Classical spins with pseudo-dipolar and Kitaev terms on the diamond lattice, with J₁, P₁, J₂ and K₂

The infinite diamond lattice has sites (0,0,0), (1,1,1), repeated with periods (2,2,0), (2,0,2) and (0,2,2), with metric R² = x² + y² + z². Each site has a classical unit vector S in three dimensions, and each pair of class 1 has the energy J₁ S·S′ + P₁(n·S)(n·S′) and each pair of class 2 has the energy J₂ S·S′ + K₂ S_γS′_γ. For the separation (x, y, z) from S to S′, n is the shortest integer vector along it, and γ is the axis on which n vanishes.

class | R² | example | pairs per site
1 | 3 | (0,0,0) to (1,1,1) | 2
2 | 8 | (0,0,0) to (2,2,0) | 6

Bound the ground-state energy per site, E₀, for (J₁, P₁, J₂, K₂) = (−5, 3, 2, −3), (−3, 2, −1, 3), (−5, 2, −1, −1) and (−2, 2, −1, −3).

Decimal bounds are rounded outwards (lower ones down, upper ones up). Gaps come from the printed bounds.

The Luttinger–Tisza method relaxes |S| = 1 on every site to ⟨|S|²⟩ = 1 on average. The energy is then a quadratic form in Fourier modes, so E₀ ≥ min λ(k), where λ is the lowest eigenvalue of Λ = ½ Σ M e^(ik·r), summed over the separations r from one sublattice to another, with M the matrix of a bond S·MS′. Here k·r = ux + vy + wz, and the sublattices are those of (0,0,0) and (1,1,1). The nonzero upper entries are
Λ(1x,1x) = Λ(2x,2x) = 2J₂(cos 2u cos 2v + cos 2u cos 2w + cos 2v cos 2w) + 2K₂ cos 2v cos 2w
Λ(1x,2x) = Λ(1y,2y) = Λ(1z,2z) = 2J₁(cos u cos v cos w − i sin u sin v sin w) + 2P₁(cos u cos v cos w − i sin u sin v sin w)
Λ(1x,2y) = Λ(1y,2x) = 2P₁(i cos u cos v sin w − sin u sin v cos w)
Λ(1x,2z) = Λ(1z,2x) = 2P₁(i cos u sin v cos w − sin u cos v sin w)
Λ(1y,1y) = Λ(2y,2y) = 2J₂(cos 2u cos 2v + cos 2u cos 2w + cos 2v cos 2w) + 2K₂ cos 2u cos 2w
Λ(1y,2z) = Λ(1z,2y) = −2P₁(cos u sin v sin w − i sin u cos v cos w)
Λ(1z,1z) = Λ(2z,2z) = 2J₂(cos 2u cos 2v + cos 2u cos 2w + cos 2v cos 2w) + 2K₂ cos 2u cos 2v

Symmetric points of the zone, with some exact eigenvalues, are:
k₁ = (0°, 0°, 0°): 6J₂ + 2K₂ − 2J₁ − 2P₁ (×3), 2J₁ + 2P₁ + 6J₂ + 2K₂ (×3)
k₂ = (90°, 0°, 0°): −2P₁ − 2J₂ − 2K₂ (×2), 2P₁ − 2J₂ − 2K₂ (×2), 2K₂ − 2J₂ (×2)
k₃ = (90°, 45°, 0°): −2J₂ (×2), and four more
k₄ = (45°, 45°, 45°): −J₁ − 2P₁ (×2), J₁ − P₁, P₁ − J₁, J₁ + 2P₁ (×2)

For (−5, 3, 2, −3), the largest singular value of M is 5 in class 1 and 2 in class 2, so term by term E₀ ≥ −2·5 − 6·2 = −22.
In floating point, λ = 2, −10, −7.7082, −8 at the symmetric points. The least found is −41/4, at k = (82.8°, 0°, 0°). A grid of N steps along each reciprocal period misses at most B(2π/N)²/8, where B sums bounds on Λ's second derivatives in those phases. With B = 24, the grids N = 8, 64, 8192 (refined only where needed, in interval arithmetic) have the least λ = −10, −10.2424, −41/4, and so prove E₀ ≥ −11.9, −10.272, −10.2501, in 2 s. The eigenvector there is linearly polarized.
Collinear spins with periods (2,0,2), (2,0,−2), (0,4,0), pointing along [0,−1,0] at (0,0,0), (1,1,1); [0,1,0] at (2,2,0), (3,3,1), have energies per site, coupling by coupling, of (0, 0, −4, −6) and E = −10. So −10.2501 ≤ E₀ ≤ −10. Relative to the size of the upper bound, the gaps were 120% (terms) and 2.5% (Luttinger–Tisza).

For (−3, 2, −1, 3), the largest singular value of M is 3 in class 1 and 2 in class 2, so term by term E₀ ≥ −2·3 − 6·2 = −18.
Here λ = −2, −8, −6, −5 at the symmetric points. The least found is −8, at k₂. With B = 141/8, the grids N = 8, 64, 8192 each have the least λ = −8, and so prove E₀ ≥ −9.4, −8.022, −8.0001, in 0.8 s.
Coplanar spins with periods (2,0,2), (2,0,−2), (0,4,0), pointing along [0,0,1] at (0,0,0); [−1,0,0] at (1,1,1); [0,0,−1] at (2,2,0); [1,0,0] at (3,3,1), have energies (0, −4, 2, −6) and E = −8. So −8.0001 ≤ E₀ ≤ −8. The gaps were 125% (terms) and 0.0013% (Luttinger–Tisza, all from the grid and rounding).

For (−5, 2, −1, −1), the largest singular value of M is 5 in class 1 and 2 in class 2, so term by term E₀ ≥ −2·5 − 6·2 = −22.
Here λ = −14, 0, −1.1231, −7 at the symmetric points. The least found is −14, at k₁. With B = 159/8, the grids N = 8, 64, 8192 each have the least λ = −14, and so prove E₀ ≥ −15.6, −14.024, −14.0001, in 0.3 s.
Parallel spins along (0,0,1) have energies (−10, 4, −6, −2) and E = −14. So −14.0001 ≤ E₀ ≤ −14. The gaps were 57% (terms) and 0.00071% (Luttinger–Tisza, all from the grid and rounding).

For (−2, 2, −1, −3), the largest singular value of M is 4 in class 1 and 4 in class 2, so term by term E₀ ≥ −2·4 − 6·4 = −32.
Here λ = −12, −4, 0, −4 at the symmetric points. The least found is −37/3, at k = (4.8°, 4.8°, 4.8°). With B = 45/2, the grids N = 8, 64, 8192 have the least λ = −12, −12.3286, −12.3333, and so prove E₀ ≥ −13.8, −12.356, −12.3334, in 1 s. The eigenvector there is linearly polarized.
Coplanar spins with periods (2,2,0), (2,0,2), (0,2,2), pointing along [0,1,0] at (0,0,0); [−1,0,0] at (1,1,1), have energies (0, 0, −6, −6) and E = −12. Coplanar spins at azimuth k·r + φ on the site at r (one φ for each sublattice), with k = (2.4°, 2.4°, 2.4°), φ = (0°, −92.4°), all at polar angle 90° (as whenever none is given), turning right-handedly about (1,1,1) and averaged over a common phase, have energies (0.1674, −0.3347, −5.9580, −5.9580) and E ≤ −12.0833. So −12.3334 ≤ E₀ ≤ −12.0833. The gaps were 165% (terms) and 2.1% (Luttinger–Tisza).